Ground state of 10 particles with the Coulomb repulsion 1/r on a sphere under gravity

10 identical classical particles lie on the sphere ρ² + z² = 1, each with the energy U = 5(1 + z) (ρ is the distance from the z axis). Each of the 45 pairs adds v = 1/r, with r the straight-line distance. Enclose the lowest energy E₀ over all configurations.

Bounds are rounded outwards (lower ones down, upper ones up). Gaps come from the printed bounds.

The tangent in r² at r = 1.49 gives v ≥ 1.0067 − 0.15116r² (rounded outwards). All points lie in a ball of squared radius 1, so Σ_pairs r² ≤ 100, while U ≥ 0, and E₀ ≥ 30.1.

The best of 600 numerical descents (point group Cs), with its particles grouped by place on the meridian, and with distances and energies from the unrounded positions:
particles | ρ | z | azimuths φ (°) | nearest r | ΣU | Σv within
7 | 0.82 to 0.92 | −0.58 to −0.4 | 0 52 102 155 205 258 308 | 0.72 to 0.74 | 17.8405 | 18.4216
3 | 0.387 | −0.922 | 0 120 240 | 0.67 | 1.1695 | 4.4744
Pairs between rows add 21.9016. The total, verified and rounded up, gives E₀ ≤ 63.808.

Let K(x, x′) = Σ_m K_m(s, s′) cos m(φ − φ′), s being the place on the meridian. If each K_m is a positive semidefinite form in a few functions of s, then Σ_ij K, with i = j included, is a sum of squares. Subtracting it and sharing the one-body terms among the pairs gives E₀ ≥ 45 min [v − 2K(x, x′) + W(x) + W(x′)] with W = [U − K(x, x)]/9. With functions adapted to the trial configuration above, a semidefinite program picks K at sampled positions, and the minimum is then bounded rigorously on small cells that cover all positions. Its dual, the relaxed optimum, is a pair distribution that no configuration need have. The table gives its (uncertified) particle count and mean z in zones cut midway between the rows above. Gaps are relative to 10a|v′(a)| = 13.7, with a = 0.729 the median nearest distance.
functions for m = 0, 1, … | relaxed optimum | lower bound | gap | seconds
4 1 1 | 3.74 at −0.36, 6.26 at −0.86 | 58.51 | 39% | 5.5
5 3 1 | 8.14 at −0.59, 1.86 at −0.92 | 61.35 | 18% | 5.7
7 4 3 2 1 | 6.43 at −0.47, 3.57 at −0.9 | 63.502 | 2.2% | 8.3
9 7 5 4 3 2 1 | 6.5 at −0.47, 3.5 at −0.9 | 63.753 | 0.40% | 12
11 9 8 7 6 5 4 3 2 1 | 6.73 at −0.48, 3.27 at −0.91 | 63.775 | 0.24% | 25

Of the best kernel's gap of 0.033 (with shares from unrounded values), 30% is the trial's Σ_ij K, led by m = 0 (18%) and m = 1 (6%). Passing from sampled positions to whole cells loses 28%, and the rest is pairs above the minimum.

The number n of particles with z > cos(25π/32) ≈ −0.773 is 7 in the trial and 6.73 in the best kernel's relaxed optimum. Once n is fixed, pairs with two, one or no particles there can have separate minima. For n = 7 a new kernel gives 21 × 1.41969 + 21 × 1.416362 + 3 × 1.406775 ≥ 63.777. One more kernel is made for n = 0 to 6 together and one for n = 8 to 10 together (57 s in all), and each n takes the best bound from any kernel, the earlier ones included:
n | E, at least
0 to 4 | 63.939
5 | 63.871
6 | 63.802
7 | 63.777
8 | 63.847
9 | 63.944
10 | 63.989
Bounds above 63.808 rule out all but n = 6 and 7 for a ground state. In all, 63.777 ≤ E₀ ≤ 63.808, a gap of 0.23% against the tangent's 246%.